A particle in a polyiamond of 17 triangles

▲A ▼B ▲C ·· ▲D ▼E ··
▼F ▲G ▼H ▲I ▼J ▲K ▼L
▲M ▼N ▲O ▼P ·· ▼Q ··

These equilateral triangles of side 1 are joined along their common edges. Bound the lowest eigenvalue λ₁ of the continuum −∇² with hard walls. Where is the particle?

Bounds are rounded outwards (lower ones down, upper ones up), and the tabulated levels μ are rounded down. Gaps come from the printed bounds.

The area is 17√3/4, so Faber–Krahn gives λ₁ ≥ 2.468. Along the three lattice directions, chord lengths ℓ are at most (4, 3, 3) in G, H and I; (4, 3, 2) in F and J; (3, 3, 2) in C, N, O and P. Each chord costs at least π²/ℓ², |∇ψ|² is 2/3 of the three squared derivatives' sum, and no triangle, listed or not, has a smaller Σ1/ℓ² than the first, so λ₁ ≥ (2π²/3)(1/16 + 1/9 + 1/9) ≥ 1.873.

Crouzeix–Raviart functions are linear on each triangle and match only at edge midpoints. Their lowest level μ obeys μu = 16u − 4s, where s sums u over the other edges of an edge's two triangles. By Collatz–Wielandt, the largest s/u for any positive u on the 18 inner edges bounds μ from below:

edge | u | s | s/u ≤
AB | 15 | 22 + 25 = 47 | 3.134
AF | 22 | 15 + 55 = 70 | 3.182
BC | 25 | 15 + 63 = 78 | 3.120
CH | 63 | 25 + 86 + 91 = 202 | 3.207
DE | 15 | 47 | 3.134
DJ | 47 | 15 + 80 + 55 = 150 | 3.192
FG | 55 | 22 + 86 + 68 = 176 | 3.200
GH | 86 | 63 + 55 + 68 + 91 = 277 | 3.221
GN | 68 | 55 + 86 + 35 + 43 = 219 | 3.221
HI | 91 | 63 + 86 + 80 + 64 = 293 | 3.220
IJ | 80 | 47 + 91 + 64 + 55 = 257 | 3.213
IP | 64 | 91 + 80 + 34 = 205 | 3.204
JK | 55 | 47 + 80 + 25 + 25 = 177 | 3.219
KL | 25 | 55 + 25 = 80 | 3.200
KQ | 25 | 55 + 25 = 80 | 3.200
MN | 35 | 68 + 43 = 111 | 3.172
NO | 43 | 68 + 35 + 34 = 137 | 3.187
OP | 34 | 64 + 43 = 107 | 3.148

So μ ≥ 16 − 4×277/86 = 134/43, from GH. Liu's bound 1/λ₁ ≤ 1/μ + (0.1893h)² allows for what such functions miss on triangles of side h. With h = 1 it gives λ₁ ≥ 2.803. From above, take a continuous piecewise linear ψ with these values on the lattice with h = 1/2, where dots lie on the wall:

     ·   ·   ·       ·   ·   ·
   ·   7   8   ·   ·   0   ·
 ·   8  15  13   ·   2   ·   ·   ·
   ·  13  20  15   7   2   1   ·
     ·  15  18  11   ·   1   ·
   ·   6  11   9   ·   ·   ·
 ·   ·   ·   ·   ·       ·

With Σψ² = 2332 and Σψψ′ = 5226 over neighbouring pairs, λ₁ ≤ 32(6996 − 5226)/(6996 + 5226) ≤ 4.635. On finer meshes, the same two methods give:

h | edges | μ | lower | upper | gap/upper | time
1/2 | 87 | 3.751 | 3.629 | 4.627 | 22% | 6 ms
1/4 | 378 | 3.966 | 3.931 | 4.274 | 8.0% | 10 ms
1/8 | 1572 | 4.0468 | 4.037 | 4.162 | 3.0% | 20 ms
1/16 | 6408 | 4.078 | 4.075 | 4.123 | 1.2% | 0.2 s (also bounding λ₂ to λ₅)

Given λ₂ ≥ 7.85 from the last mesh, Lehmann–Goerisch with 1917 quartic functions narrows this to 4.09893 ≤ λ₁ ≤ 4.09915.

From the largest down, the probabilities in the best trial state, and in brackets those of the Crouzeix–Raviart eigenvector at h = 1 (both uncertified), are H 23.1% (19.8%), G 21.6% (15.1%), I 13.2% (18.9%), N 10.1% (7.6%), P 6.0% (5.2%), C 5.5% (4.5%), O 5.5% (2.9%), F 5.3% (3.5%), B 3.1% (0.8%), A 3.0% (0.7%), J 2.4% (11.7%), K 0.4% (4.3%) and the other five together 0.8% (5.0%).